Delsarte–Yudin bounds for 132 axes on ℝP⁵ with the Riesz repulsion 1/r⁴

N = 132 undirected axes in ℝ⁶ act as classical particles. Two at an angle θ have the distance r = sin θ. The energy E sums 1/r⁴ over all 8646 pairs, and E₀ is its minimum.

Bounds are rounded outwards (lower ones down, upper ones up). Gaps come from the printed bounds, and shares of the gap are rounded so that they add up.

With t = cos²θ, a pair has f(t) = 1/(1 − t)². The zonal polynomials of ℝP⁵ are P₁ = (6t − 1)/5, P₂ = (80t² − 48t + 3)/35, P₃ = (112t³ − 120t² + 30t − 1)/21, P₄ = (2304t⁴ − 3584t³ + 1680t² − 240t + 5)/165, P₅ = (5632t⁵ − 11520t⁴ + 8064t³ − 2240t² + 210t − 3)/143, … By the addition theorem, each structure factor S_k = 1 + (1/66) Σ_pairs P_k(t) is a sum of squares. For h = Σ c_k P_k,
E = 8712 c₀ − 66 h(1) + Σ_pairs (f − h) + 66 Σ_(k≥1) c_k S_k,
so E₀ ≥ 8712 c₀ − 66 h(1) if h ≤ f and c₁, c₂, … ≥ 0.

Where should h touch f? The uniform moments are ⟨t^j⟩ = 1/6, 1/16, 1/32, 7/384, 3/256, … If S₁ to S_m vanished, a particle's 131 partners would have Σ t^j = 132⟨t^j⟩ − 1 = 21, 29/4, 25/8, 45/32, 35/64, … up to j = m. Rule m, the Gauss or Radau quadrature for these sums, puts w partners at each root t of a polynomial. As f's derivatives are nonnegative, its Hermite interpolant there is an h ≤ f. Each has c_k ≥ 0, and proves E₀ ≥ 66 Σ w f. The last column is the rule's own 1 + Σ w P_(m+1)(t), which no real configuration can make negative. All entries are calculated from the unrounded t and w.
m | polynomial | t (w) | f(t) | lower bound | S_(m+1)
1 | 131t − 21 | 0.160 (131) | 1.418 | 12262 | −8.9
2 | t(84t − 29) | 0 (70.17), 0.345 (60.83) | 1.000, 2.333 | 13995 | −3.3
3 | 740t² − 374t + 19 | 0.057 (96.47), 0.448 (34.53) | 1.125, 3.283 | 14646 | −0.18
4 | t(152t² − 80t + 5) | 0 (15.4), 0.072 (82.5), 0.454 (33.1) | 1.000, 1.162, 3.352 | 14668.5 | 3.6
At m = 5, 56t³ + 360t² − 195t + 10 has a root outside (0, 1). Rule 4 has S₆ = −0.46, S₇ = 0.70, S₈ = 1.7, S₉ = 0.70, S₁₀ = 1.3.

For an explicit h of degree 4, round the nodes to 0, 0.05, 0.05, 0.45, 0.45 (doubled where h is tangent). Calculated unrounded and shown to 5 decimals, f's divided differences are
order 0: 1, 1.10803, 1.10803, 3.30579, 3.30579
order 1: 2.16066, 2.3327, 5.49438, 12.02104
order 2: 3.44073, 7.9042, 16.31664
order 3: 9.9188, 21.03112
order 4: 24.69404
h = 1 + 2.16066t + 3.44073t(t − 0.05) + 9.9188t(t − 0.05)² + 24.69404t(t − 0.05)²(t − 0.45)
= 1 + 1.98564t + 3.62182t² − 3.66292t³ + 24.69404t⁴
= 1.89299 + 7.46554 P₁ + 9.99597 P₂ + 6.51563 P₃ + 1.76845 P₄.
Here f − h = t(t − 0.05)²(t − 0.45)² f⁽⁵⁾(ξ)/120 ≥ 0, h(1) = 27.63858 and E₀ ≥ 14667.

Rule 4 violates S₆ ≥ 0. Linear programs go further, with h ≤ f proved in interval arithmetic.
degree | k > 4 held at S_k ≈ 0 | nearest shells t (w) with w ≥ 0.01, uncertified | lower bound | next S_k ≤ −0.002 (k ≤ 18) | seconds
6 | 6 | 0 (22.36), 0.082 (76.53), 0.458 (32.11) | 14684.0 | – | 0.04

The best of 867 numerical descents has, numerically, 17 kinds of site, with t from 0 to 0.551. Its verified energy gives 14684.0 ≤ E₀ ≤ 14762.8. Random positions average 23056, so the correlation energy (the amount that the upper bound saves) is 8293. Relative to the correlation energy, the gap is 30% at degree 1, 9.3% at 2, 1.4% at 3, 1.1% at 4 and 0.95% at 6.

Of the remaining gap of 78.8, Σ (f − h) supplies 67.1% (all shares are uncertified, and from unrounded values). Here the trial's pairs are assigned to the relaxed optimum's nearest shell in t:
r | partners, relaxed | partners, trial | share of gap
0.736 | 32.1 | 30.92 | 46.4%
0.958 | 76.5 | 68.41 | 18.6%
1.000 | 22.4 | 31.67 | 2.1%
The S_k supply 32.9%. Forbidding P_k at degree 6 adds the last column to the relative gap. A 0 means zero within the solvers' tolerance.
k | c_k | relaxed S_k | trial S_k | share of gap | loss
1 | 6.87 | 0 | 0.00011 | 0.1% | 65%
2 | 8.24 | 0 | 0.010 | 7.2% | 26%
3 | 3.98 | 0 | 0.016 | 5.2% | 7.5%
4 | 0 | 0.12 | 0.43 | 0% | 0
5 | 0 | 3.2 | 2.6 | 0% | 0
6 | 0.542 | 0 | 0.45 | 20.4% | 0.19%

No slack term can exceed the gap, so a ground state has every r ≥ 0.31 (by interval bounds on the last f − h; the trial's least is 0.670) and S₁ ≤ 78.8/(66c₁) ≤ 0.18.